Solvable potentials from below for a well with exponential walls

(a) A particle on the line has H = −d²/dx² + V with V = (1/4)e^(−2x) − e^(−x) + 2e^(2x) (ħ²/2m = 1). E₀ < E₁ < … are its levels. Bound the first levels from below, each by its own solvable potential, and enclose the spacing E₁ − E₀.
(b) As in (a), with V = 9e^(−2x) − e^(−x) + 2e^(2x).

Bounds are rounded outwards (lower ones down, upper ones up). Percentages and bounds on E₁ − E₀ come from the rounded numbers as printed.

(a) Put y = e^(−x) > 0, so that y′ = −y and V = y²/4 − y + 2/y².

By the min–max principle, V ≥ V₀ + C everywhere puts each level at least C above the matching level of V₀. The best V₀ can differ for each n.

Level n = 0. The Morse potential V₀ = y²/4 − 3y/2 has levels eₙ = −(1 − n)² for n < 1, and a continuum from 0. Since
  y²(V − V₀ − 3/2) = y³/2 − 3y²/2 + 2 = (y − 2)²(y/2 + 1/2) ≥ 0
min–max gives E₀ ≥ −1 + 3/2 = 1/2.

Level n = 1. The Morse potential V₀ = y²/4 − 2y has levels eₙ = −(3/2 − n)² for n < 3/2, and a continuum from 0. Since
  y²(V − V₀ − 9/4) = y³ − 9y²/4 + 2 = (y − 3/2)²(y + 3/4) + 5/16 ≥ 0
min–max gives E₁ ≥ −1/4 + 9/4 = 2.

Level n = 2. The Morse potential V₀ = y²/4 − 3y has levels eₙ = −(5/2 − n)² for n < 5/2, and a continuum from 0. Since
  y²(V − V₀ − 15/4) = 2y³ − 15y²/4 + 2 = (y − 5/4)²(2y + 5/4) + 3/64 ≥ 0
min–max gives E₂ ≥ −1/4 + 15/4 = 7/2.

Upper bounds. The eigenvalues of H on any two-dimensional subspace, its Ritz values, lie above E₀ and E₁ in turn. Take φ = y^(7/3) e^(−y) and the orthogonal χ = (y − 7/3)φ. Matrix elements are taken as (g, Hh) = ∫(g′h′ + Vgh). Averaging over the normalized φ², ⟨yⁿ⁺¹⟩/⟨yⁿ⟩ = (3n + 14)/6, so ⟨1/y²⟩ = 9/22, ⟨1/y⟩ = 6/11, ⟨y⟩ = 7/3, ⟨y²⟩ = 119/18, ⟨y³⟩ = 595/27 and ⟨y⁴⟩ = 13685/162. Then
  (φ, Hφ) = ⟨5y²/4 − 17y/3 + 49/9 + 2/y²⟩ = 595/72 − 119/9 + 49/9 + 9/11 = 1033/792
  (φ, Hχ) = ⟨5y³/4 − 115y²/12 + 21y − 343/27 + 2/y − 14/(3y²)⟩ = 2975/108 − 13685/216 + 49 − 343/27 + 12/11 − 21/11 = −263/792
  (χ, Hχ) = ⟨5y⁴/4 − 27y³/2 + 1765y²/36 − 1813y/27 + 2563/81 − 28/(3y) + 98/(9y²)⟩ = 68425/648 − 595/2 + 210035/648 − 12691/81 + 2563/81 − 56/11 + 49/11 = 1945/297
  ‖χ‖² = ⟨y² − 14y/3 + 49/9⟩ = 119/18 − 98/9 + 49/9 = 7/6
The Ritz values solve (E − 1033/792)(E − 3890/693) = 69169/731808, so E₀ ≤ 38351/11088 − √((7963/3696)² + 69169/731808) < 1.29 and E₁ ≤ 38351/11088 + √((7963/3696)² + 69169/731808) < 5.64.

So 0.50 ≤ E₀ ≤ 1.29 and 2.00 ≤ E₁ ≤ 5.64, which gives 0.71 ≤ E₁ − E₀ ≤ 5.14. Numerically (not certified) the levels are 1.164, 5.036 and 9.617, so the lower bounds 0.50, 2.00 and 3.50 miss by 17%, 78% and 158% of the first spacing.

(b) Put y = e^(−x) > 0, so that y′ = −y and V = 9y² − y + 2/y².

Level n = 0. The Morse potential V₀ = 9y² − 15y has levels eₙ = −(2 − n)² for n < 2, and a continuum from 0. Since
  y²(V − V₀ − 69/5) = 14y³ − 69y²/5 + 2 = (y − 2/3)²(14y + 11/3) + (6/5)(y − 5/9)² ≥ 0
min–max gives E₀ ≥ −4 + 69/5 = 49/5.

Level n = 1. The Morse potential V₀ = 9y² − 21y has levels eₙ = −(3 − n)² for n < 3, and a continuum from 0. Since
  y²(V − V₀ − 35/2) = 20y³ − 35y²/2 + 2 = (y − 7/12)²(20y + 35/6) + 13/864 ≥ 0
min–max gives E₁ ≥ −4 + 35/2 = 27/2.

Level n = 2. The Morse potential V₀ = 9y² − 27y has levels eₙ = −(4 − n)² for n < 4, and a continuum from 0. Since
  y²(V − V₀ − 41/2) = 26y³ − 41y²/2 + 2 = (y − 1/2)²(26y + 7/2) + 2(y − 3/4)² ≥ 0
min–max gives E₂ ≥ −4 + 41/2 = 33/2.

Upper bounds. Take φ = y⁵ e^(−7y) and the orthogonal χ = (y − 5/7)φ. Averaging over the normalized φ², ⟨yⁿ⁺¹⟩/⟨yⁿ⟩ = (n + 10)/14, so ⟨1/y²⟩ = 49/18, ⟨1/y⟩ = 14/9, ⟨y⟩ = 5/7, ⟨y²⟩ = 55/98, ⟨y³⟩ = 165/343 and ⟨y⁴⟩ = 2145/4802. Then
  (φ, Hφ) = ⟨58y² − 71y + 25 + 2/y²⟩ = 1595/49 − 355/7 + 25 + 49/9 = 5416/441
  (φ, Hχ) = ⟨58y³ − 836y²/7 + 565y/7 − 125/7 + 2/y − 10/(7y²)⟩ = 9570/343 − 22990/343 + 2825/49 − 125/7 + 28/9 − 35/9 = −331/3087
  (χ, Hχ) = ⟨58y⁴ − 1175y³/7 + 8674y²/49 − 3875y/49 + 723/49 − 20/(7y) + 50/(49y²)⟩ = 62205/2401 − 193875/2401 + 238535/2401 − 19375/343 + 723/49 − 40/9 + 25/9 = 7996/7203
  ‖χ‖² = ⟨y² − 10y/7 + 25/49⟩ = 55/98 − 50/49 + 25/49 = 5/98
The Ritz values solve (E − 5416/441)(E − 15992/735) = 219122/972405, so E₀ ≤ 37528/2205 − √((10448/2205)² + 219122/972405) < 12.3 and E₁ ≤ 37528/2205 + √((10448/2205)² + 219122/972405) < 21.8.

So 9.8 ≤ E₀ ≤ 12.3 and 13.5 ≤ E₁ ≤ 21.8, which gives 1.2 ≤ E₁ − E₀ ≤ 12.0. Numerically (not certified) the levels are 12.11, 21.18 and 31.08, so the lower bounds 9.8, 13.5 and 16.5 miss by 25%, 85% and 161% of the first spacing.